Nucleation of superconductivity at a surface in a reversing magnetic field

The linearized Ginzburg–Landau operator H = −∂²/∂x² + (−i∂/∂y − A(x))² + V(x) acts in the continuum half-plane, with ∂ψ/∂x = 0 at x = 0. The field B = A′ is −2 for 0 < x < 1.5 and 1 for x > 1.5, and A(0) = 0. V is −0.5 for 0 < x < 1.5, and otherwise 0. Enclose E, the bottom of the spectrum.

Bounds are rounded outwards (lower ones down, upper ones up), and the least values of G and the parabolas' minima are rounded down. Gaps come from the printed numbers.

Here A = −2x and x − 4.5 in turn. For ψ = e^(iky)f(x), the potential for f is (A − k)² + V, with lowest level E(k).

From above, take f = 45 + 8x − 4x² on 0 < x < 4.5, and 0 elsewhere.
x | ∫f² | ∫f′² | ∫Af² | ∫A²f²
0 to 1.5 | 17289/5 | 24 | −105867/20 | 372033/35
1.5 to 4.5 | 16488/5 | 912 | −34668/5 | 555984/35
The best k is ⟨A⟩ ≈ −1.80995, with energy 0.1386 + 3.9250 − 3.2759 − 0.2559 (the last from V), so E ≤ 0.532.

At k = −1.9, for any continuous F, expanding ∫(f′ + Ff)² ≥ 0 bounds E(k) by the least of G = F′ − F² + (A + 1.9)² + V.
x | F | G | least
0 to 0.25 | −1.12x | 1.99 − 7.6x + 2.7456x² | 0.261
0.25 to 0.5 | −0.28 | 3.0316 − 7.6x + 4x² | 0.231
0.5 to 0.75 | −0.58 + 0.6x | 3.3736 − 6.904x + 3.64x² | 0.243
0.75 to 1 | −0.7 + 0.76x | 3.38 − 6.536x + 3.4224x² | 0.259
1 to 1.25 | −0.7 + 0.76x | 3.38 − 6.536x + 3.4224x² | 0.266
1.25 to 1.5 | −0.3 + 0.44x | 3.46 − 7.336x + 3.8064x² | 0.237
1.5 to 1.75 | 0.96 − 0.4x | 5.4384 − 4.432x + 0.84x² | 0.254
1.75 to 2 | 0.33 − 0.04x | 6.6111 − 5.1736x + 0.9984x² | 0.257
2 to 2.25 | −0.15 + 0.2x | 6.9375 − 5.14x + 0.96x² | 0.232
2.25 to 2.5 | −0.6 + 0.4x | 6.8 − 4.72x + 0.84x² | 0.250
2.5 to 2.75 | −0.8 + 0.48x | 6.6 − 4.432x + 0.7696x² | 0.232
2.75 to 3 | −0.91 + 0.52x | 6.4519 − 4.2536x + 0.7296x² | 0.252
3 to 3.25 | −0.91 + 0.52x | 6.4519 − 4.2536x + 0.7296x² | 0.257
3.25 to 3.5 | −0.65 + 0.44x | 6.7775 − 4.628x + 0.8064x² | 0.254
above 3.5 | −2.61 + x | 0.9479 + 0.02x | 1.017
The boundary term has the right sign, as F(0) = 0 ≥ 0, so E(−1.9) ≥ 0.231, against an uncertified estimate of 0.487.

Outside −5.5 ≤ k ≤ 2.5, |A − k| ≥ 2.5 for 0 ≤ x ≤ 1.5. Any zero of A − k then has 2.5 magnetic lengths of uniform field on each side. Cut out with Neumann ends, that oscillator starts above 0.98|B|, and the potential is higher everywhere else, so E(k) ≥ 0.98. In between, E(k) − k² is a minimum of functions linear in k, so it's concave and lies above its chords. Fine step potentials bound E(k) at each node:
k | E(k) ≥ | parabola below E back to the last node (rounded) | its minimum
−5.5 | 10.086 | – | –
−2.7 | 0.814 | k² + 4.8886k + 6.7231 | 0.814 at −2.7
−2.1 | 0.506 | k² + 4.2867k + 5.0980 | 0.504 at −2.14
−2 | 0.492 | k² + 3.9600k + 4.4120 | 0.492 at −2
−1.89 | 0.486 | k² + 3.8355k + 4.1629 | 0.485 at −1.92
−1.8 | 0.486 | k² + 3.6900k + 3.8880 | 0.483 at −1.845
−1.6 | 0.500 | k² + 3.4700k + 3.4920 | 0.481 at −1.74
−1.4 | 0.523 | k² + 3.1150k + 2.9240 | 0.498 at −1.56
−1 | 0.601 | k² + 2.5950k + 2.1960 | 0.512 at −1.30
−0.3 | 0.996 | k² + 1.8643k + 1.4653 | 0.596 at −0.93
0.7 | 0.999 | k² − 0.3970k + 0.7869 | 0.747 at 0.20
1.6 | 0.999 | k² − 2.3000k + 2.1190 | 0.796 at 1.15
2.5 | 0.999 | k² − 4.1000k + 4.9990 | 0.796 at 2.05
The weakest stretch, −1.8 to −1.6, gives E ≥ 0.481.

Finite elements at k = −1.856 give E ≤ 0.48625. Adding nodes where the bound is weakest, with each E(k) bounded to five places:
nodes | weakest k | lower | gap/max abs(B) | seconds
2 | −0.93 | −11 | 5.7 | 0.5
4 | −2.20 | −0.9 | 0.69 | 0.8
7 | −1.55 | 0.29 | 0.098 | 1
11 | −2.12 | 0.4782 | 0.0040 | 2
16 | −1.83 | 0.48583 | 2.1e-4 | 3
18 | −1.86 | 0.48604 | 1.1e-4 | 3
With 18 nodes, the parabolas stay above the unrounded upper bound outside [−1.89, −1.83], so any minimizing k lies there.

At k = −1.856, ⟨x⟩ ≈ 1.54, ⟨(A − k)²⟩ ≈ 0.601 and E″ ≈ 0.55, and the regions hold 0.5321 and 0.4679 of the state (uncertified). The band dips at least 0.513 below the bulk Landau level 1.